Testing a trial state with one node for a linear-plus-quadratic potential in two dimensions

(a) A particle in two dimensions has H = −∇² + V with V = 4r² − 2r (ħ²/2m = 1). E₀ < E₁ < … are its levels among radial states. Here ∇²ψ = ψ″ + ψ′/r, with weight r. The state ψ = (r − 3/4)φ with φ = e^(−3r/2) has as many nodes as the eigenfunction of E₁, and mean energy C. Prove or refute the claim E₁ ≤ C.
(b) E₀ < E₁ < … are its levels with angular momentum ℓ = 2. Writing ψ = r²e^(2iθ)f(r) makes f a radial function in 6 dimensions, with ∇²f = f″ + 5f′/r and weight r⁵. The state f = (r − 4/3)φ with φ = e^(−2r) has as many nodes as the eigenfunction of E₁, and mean energy C. The rest is as in (a).

Bounds are rounded outwards (lower ones down, upper ones up), and C is rounded towards E₁. Gaps and percentages come from the rounded numbers as printed.

(a) The variational principle covers the trial state only if it is orthogonal to the exact lowest state. Here ψ′/φ = 17/8 − 3r/2. Averaging over the normalized φ², ⟨rⁿ⁺¹⟩/⟨rⁿ⟩ = (n + 2)/3, so ⟨r⟩ = 2/3, ⟨r²⟩ = 2/3, ⟨r³⟩ = 8/9 and ⟨r⁴⟩ = 40/27. Then
  norm = ⟨r² − 3r/2 + 9/16⟩ = 2/3 − 1 + 9/16 = 11/48
  kinetic = ⟨9r²/4 − 51r/8 + 289/64⟩ = 3/2 − 17/4 + 289/64 = 113/64
  potential = ⟨4r⁴ − 8r³ + 21r²/4 − 9r/8⟩ = 160/27 − 64/9 + 7/2 − 3/4 = 169/108
so C = (113/64 + 169/108)/(11/48) = 5755/396 > 14.53.

The harmonic potential V₀ = 81r²/25 has levels eₙ = (9/5)(4n + 2). Since
  V − V₀ + 25/19 = 19r²/25 − 2r + 25/19 = (19/25)(r − 25/19)² ≥ 0
min–max gives E₁ ≥ 54/5 − 25/19 = 901/95.

A second Ritz value is always an upper bound. Take φ = r³ e^(−4r) and the orthogonal χ = (r − 1)φ. Matrix elements are taken as (g, Hh) = ∫(g′h′ + Vgh). Averaging over the normalized φ², ⟨rⁿ⁺¹⟩/⟨rⁿ⟩ = (n + 8)/8, so ⟨1/r²⟩ = 32/21, ⟨1/r⟩ = 8/7, ⟨r⟩ = 1, ⟨r²⟩ = 9/8, ⟨r³⟩ = 45/32 and ⟨r⁴⟩ = 495/256. Then
  (φ, Hφ) = ⟨4r² − 2r + 16 − 24/r + 9/r²⟩ = 9/2 − 2 + 16 − 192/7 + 96/7 = 67/14
  (φ, Hχ) = ⟨4r³ − 6r² + 18r − 44 + 36/r − 9/r²⟩ = 45/8 − 27/4 + 18 − 44 + 288/7 − 96/7 = 17/56
  (χ, Hχ) = ⟨4r⁴ − 10r³ + 24r² − 66r + 88 − 48/r + 9/r²⟩ = 495/64 − 225/16 + 27 − 66 + 88 − 384/7 + 96/7 = 685/448
  ‖χ‖² = ⟨r² − 2r + 1⟩ = 9/8 − 2 + 1 = 1/8
The Ritz values solve (E − 67/14)(E − 685/56) = 289/392, so E₀ ≤ 953/112 − √((417/112)² + 289/392) < 4.69 and E₁ ≤ 953/112 + √((417/112)² + 289/392) < 12.33. That is less than C, so the claim is true here.

So 9.48 ≤ E₁ ≤ 12.33, a gap of 40% of the spacing E₁ − E₀ (7.07). Numerically (uncertified) E₁ ≈ 9.758. On the same scale the lower bound misses it by 3.9%, and the upper by 36%.

(b) Here f′/φ = 11/3 − 2r. Averaging over the normalized φ², ⟨rⁿ⁺¹⟩/⟨rⁿ⟩ = (n + 6)/4, so ⟨r⟩ = 3/2, ⟨r²⟩ = 21/8, ⟨r³⟩ = 21/4 and ⟨r⁴⟩ = 189/16. Then
  norm = ⟨r² − 8r/3 + 16/9⟩ = 21/8 − 4 + 16/9 = 29/72
  kinetic = ⟨4r² − 44r/3 + 121/9⟩ = 21/2 − 22 + 121/9 = 35/18
  potential = ⟨4r⁴ − 38r³/3 + 112r²/9 − 32r/9⟩ = 189/4 − 133/2 + 98/3 − 16/3 = 97/12
so C = (35/18 + 97/12)/(29/72) = 722/29 > 24.89.

Let ξ = P exp(−∫W dr) have one node. States that vanish at ξ's node form a subspace of codimension one, on which Barta's argument works on each side, so E₁ ≥ inf U with U = Hξ/ξ = V + div W − W² + (2WP′ − ∇²P)/P and div W = W′ + 5W/r. W is chosen to cancel the pole, and primes mean d/dr. Take P = r − 51/40 and W = 2r − 3/5 + 11/(800r). Then
  2WP′ − ∇²P = 4r − 6/5 − 1989/(400r) = (4 + 39/(10r))(r − 51/40)
  V + div W − W² = 2r/5 + 2317/200 − 5967/(2000r) + 35079/(640000r²)
  U = 2r/5 + 3117/200 + 1833/(2000r) + 35079/(640000r²)
  r²(U − 3363/200) = 2r³/5 − 123r²/100 + 1833r/2000 + 35079/640000 = (2/5)r(r − 31/20)² + (1/100)(r − 89/40)² + 679/128000 ≥ 0
so E₁ ≥ 3363/200 > 16.81.

Take φ = r^(7/2) e^(−5r) and the orthogonal χ = (r − 13/10)φ. Averaging over the normalized φ², ⟨rⁿ⁺¹⟩/⟨rⁿ⟩ = (n + 13)/10, so ⟨1/r²⟩ = 25/33, ⟨1/r⟩ = 5/6, ⟨r⟩ = 13/10, ⟨r²⟩ = 91/50, ⟨r³⟩ = 273/100 and ⟨r⁴⟩ = 546/125. Then
  (φ, Hφ) = ⟨4r² − 2r + 25 − 35/r + 49/(4r²)⟩ = 182/25 − 13/5 + 25 − 175/6 + 1225/132 = 10773/1100
  (φ, Hχ) = ⟨4r³ − 36r²/5 + 138r/5 − 145/2 + 245/(4r) − 637/(40r²)⟩ = 273/25 − 1638/125 + 897/25 − 145/2 + 1225/24 − 3185/264 = 953/5500
  (χ, Hχ) = ⟨4r⁴ − 62r³/5 + 924r²/25 − 5669r/50 + 333/2 − 1001/(10r) + 8281/(400r²)⟩ = 2184/125 − 8463/250 + 42042/625 − 73697/500 + 333/2 − 1001/12 + 8281/528 = 248627/110000
  ‖χ‖² = ⟨r² − 13r/5 + 169/100⟩ = 91/50 − 169/50 + 169/100 = 13/100
The Ritz values solve (E − 10773/1100)(E − 248627/14300) = 908209/3932500, so E₀ ≤ 97169/7150 − √((54289/14300)² + 908209/3932500) < 9.77 and E₁ ≤ 97169/7150 + √((54289/14300)² + 908209/3932500) < 17.42. That is less than C, so the claim is true here.

So 16.81 ≤ E₁ ≤ 17.42, a gap of 8.2% of the spacing E₁ − E₀ (7.42). Numerically (uncertified) E₁ ≈ 17.007. On the same scale the lower bound misses it by 2.7%, and the upper by 5.6%.